Exactly solvable pieces for the spin-1 Heisenberg model on a modulated body-centred cubic lattice, J = (1, −1, 1, 3/4)

Spins 1 sit on an infinite body-centred cubic lattice with a periodic pattern of couplings. Its 3D cell has two sites (A1, A2), and A2(0,0,−1) is A2 shifted by (0,0,−1) cells. Each cell's eight bonds form four classes of equivalent bonds:
class 1, J₁ = 1: A1–A2, A1–A2(0,0,−1) (making chains)
class 2, J₂ = −1: A1–A1(1,0,0), A2–A2(0,1,0) (making chains)
class 3, J₃ = 1: A1–A2(−1,−1,0), A1–A2(−1,−1,−1) (making chains)
class 4, J₄ = 3/4: A1–A1(0,1,0), A2–A2(1,0,0) (making chains)
At these couplings classes 1 and 3 are also equivalent to each other, but only symmetries that keep each class are used.
H = Σ J Sᵢ·Sⱼ counts each bond once, with ħ = 1. Bound the ground-state energy per site, e.

Decimal bounds are rounded outwards (lower ones down, upper ones up). Gaps and percentages come from the printed numbers.

Let cₖ be the mean of ⟨S·S⟩ over class k. The classes have 1, 1, 1 and 1 bonds per site, so e = c₁ − c₂ + c₃ + (3/4)c₄. An operator inequality on a small piece, averaged over its symmetry copies, constrains c₁, c₂, c₃ and c₄ in any state. Minimizing e under such constraints gives a lower bound. A piece's sites are numbered as listed, and a sum of spins shares its letter with its quantum number.

Single bonds allow −2 ≤ c₁, c₂, c₃, c₄ ≤ 1, so e ≥ −13/2, with the optimum c = (−2, 1, −2, −2).

Stars.
(a) On the four-arm star {A1, A2, A2(0,0,−1), A2(−1,−1,0), A2(−1,−1,−1)}, K = S₂+S₃+S₄+S₅ and T = S₁+K give S₁·K = (1/2)T(T+1) − (1/2)K(K+1) − 1, with minimum −5 at (K, T) = (4, 3) (next −4 at (3, 2), then −3 at (2, 1)). Its bonds 1–2, 1–3 (class 1) and 1–4, 1–5 (class 3) give 2c₁ + 2c₃ ≥ −5, which the last optimum's −8 violates.
(b) On the six-arm star {A1, A2, A1(0,1,0), A1(0,−1,0), A2(0,0,−1), A2(−1,−1,0), A2(−1,−1,−1)}, K = S₂+…+S₇ and T = S₁+K give S₁·K = (1/2)T(T+1) − (1/2)K(K+1) − 1, with minimum −7 at (K, T) = (6, 5) (next −6 at (5, 4), then −5 at (4, 3)). Its bonds 1–2, 1–5 (class 1), 1–6, 1–7 (class 3) and 1–3, 1–4 (class 4) give 2c₁ + 2c₃ + 2c₄ ≥ −7, which the last optimum's −12 violates.
By c₂ ≤ 1, (a) and (b), e = (−c₂) + (1/8)(2c₁ + 2c₃) + (3/8)(2c₁ + 2c₃ + 2c₄) ≥ −1 − 5/8 − 21/8 = −17/4, now at c = (−1, 1, −3/2, −1).

Complete multipartite pieces.
(c) On the square {A1, A1(0,0,1), A2, A2(−1,−1,0)} (opposite corners first), K = S₁+S₂, L = S₃+S₄ and T = K+L give K·L = (1/2)T(T+1) − (1/2)L(L+1) − (1/2)K(K+1), with minimum −6 at (K, L, T) = (2, 2, 0) (next −5 at (2, 2, 1)). Its bonds 1–3, 2–3 (class 1) and 1–4, 2–4 (class 3) give 2c₁ + 2c₃ ≥ −6, which the last optimum's −5 satisfies.
They gain nothing, as c = (−1, 1, −3/2, −1) still satisfies all 13 inequalities kept for these pieces. The others aren't listed here.

Trial states give upper bounds.
Put A2 down and A1 up in every cell. Then 2 of 2, 0 of 2, 2 of 2 and 0 of 2 bonds are antiparallel, so c = (−1, 1, −1, 1) and e ≤ −9/4 = −2.25.
On each antiparallel bond, with i up and j down, now apply exp(−2iθ SˣᵢSʸⱼ), and write s = sin θ, u = cos θ. These gates commute, and a partner of spin S shortens a site's mean spin by u^(2S). Summing 2S over a site's partners gives m = 8. With g = uᵐ⁻¹, a gated bond's ⟨S·S⟩ is multiplied by gᵢgⱼ + s(gᵢ + gⱼ), and any other's by u^(2S) for each partner that its ends don't share:
  c₁ = −u¹⁴ − 2su⁷
  c₂ = u¹⁶
  c₃ = −u¹⁴ − 2su⁷
  c₄ = u¹⁶
At s = 0.12, c ≈ (−1.13157, 0.89044, −1.13157, 0.89044) and e ≤ −2.4857.

Each row keeps the pieces above it, except in the last column. Gaps run from the exact fractions above to the −2.4857 of the gated state, relative to its magnitude.
pieces added | inequalities kept for these pieces (the strongest for each left side) | e ≥ | gap | e ≥ from these and single bonds
single bonds | 8 | −6.5000 | 161% | −6.5000
stars | 39 | −4.2500 | 71% | −4.2500
complete multipartite pieces | 13 | −4.2500 | 71% | −5.1250
The last column also rests on:
  c₁ + c₃ + 2c₄ ≥ −6, from equal weights on the square {A1, A2(−1,0,0), A2, A1(0,1,0)} (opposite corners first)
  for complete multipartite pieces, e = (−c₂) + (5/16)(2c₁ + 2c₃) + (3/8)(c₁ + c₃ + 2c₄) ≥ −1 − 15/8 − 9/4 = −41/8
Of the inequalities kept in all rows together, 48 aren't printed above, as no bound in the table needs them.

So −4.2500 ≤ e ≤ −2.4857. The gated state leaves slack 0.1096 in c₂ ≤ 1, 0.4737 in (a) and 4.2546 in (b). Multiplied by 1, 1/8 and 3/8, that is 6.2%, 3.4% and 90.4% of the gap of 1.7643. With e ≤ −2.4857, single bonds and the lettered inequalities force c₂ ≥ −0.765.

Varying J₄ alone also uses:
  2c₁ + 2c₄ ≥ −5, from equal weights on the four-arm star {A1, A2, A1(0,1,0), A1(0,−1,0), A2(0,0,−1)}
  2c₃ + 2c₄ ≥ −5, from equal weights on the four-arm star {A1, A1(0,1,0), A1(0,−1,0), A2(−1,−1,0), A2(−1,−1,−1)}
The bound is then a broken line:
J₄ | optimal c | e ≥
0 to 1 | (−1, 1, −3/2, −1) | −7/2 − J₄
1 to 2 | (−1, 1, −1, −3/2) | −3 − (3/2)J₄